Barta's bound for the XY model on a three-bladed propeller of triangles

For 7 spins 1/2, H = Σ (−SᵢˣSⱼˣ − SᵢʸSⱼʸ) over 9 bonds: 1–2, 1–3, 1–4, 1–5, 1–6, 1–7, 2–3, 4–5, 6–7. Bound the lowest energy E with total Sᶻ = 1/2, and the step from E to the lowest energy with Sᶻ = 3/2.

Bounds are rounded outwards (lower ones down, upper ones up) unless marked “about”, and the stars' minima are rounded down. Errors and the step's range come from the printed bounds.

Every exchange element is −1/2, though the graph has odd loops, so E ≥ min Hψ/ψ for any ψ > 0 on the 35 configurations with 3 spins down. If a counts antiparallel bonds, ψ = 1 has Hψ/ψ = −0.5a. As a is at most 6 and averages 9×2×3×4/(7×6) = 36/7, −3 ≤ E ≤ −2.571.

Take ψ = tᵃ with t = 1. Exchanging an antiparallel bond's spins adds −½t^(the change in a) to the diagonal energy. The worst configuration at each a:
a | configurations | down spins of the worst | Hψ/ψ
6 | 20 | {1,2,4} | −½(4 + 2t⁻²) ≥ −3.000
4 | 15 | {1,2,3} | −½(4) ≥ −2.000
So E ≥ −3.000. No other t does better.

For comparison, a star of d bonds with Sᶻ = m has its lowest level at −Δ/4 − ½√((d+1)²/4 + (Δ² − 1)m²) if |m| ≤ (d − 1)/2, where Δ = 0 is the zz coupling. Its polarized states, at Δd/4, lie higher. H is half the sum of the stars of 2 and 6 bonds around every site, with the minima −½√(1.5² − 1×0.5²) and −½√(3.5² − 1×0.5²), so E ≥ ½(−6×0.708 − 1.733) = −2.9905.

The eigenvector certifies −2.74131 ≤ E ≤ −2.74130. Barta's and Rayleigh's bounds, each optimized, with parameters counted after symmetry and errors relative to that upper end:
  tᵃ (1 parameter): −3.000 (9.4%) and −2.716 (0.92%)
  a factor per bond and site (2 parameters): −2.7479 (0.24%) and −2.74058 (0.026%)
  + pairs at distance 2 (2 parameters): −2.7479 (0.24%) and −2.74058 (0.026%)
Rayleigh's best t is about 1.377, and at its unrounded value Barta's bound is about −3.001.

With 2 spins down, such functions give [−2.280777, −2.280776]. So by them alone the step lies between −2.280777 + 2.74058 = 0.459803 and −2.280776 + 2.7479 = 0.467124. That sector's eigenvector certifies [−2.280777, −2.280776], and the two eigenvectors narrow the difference to [0.460523, 0.460534].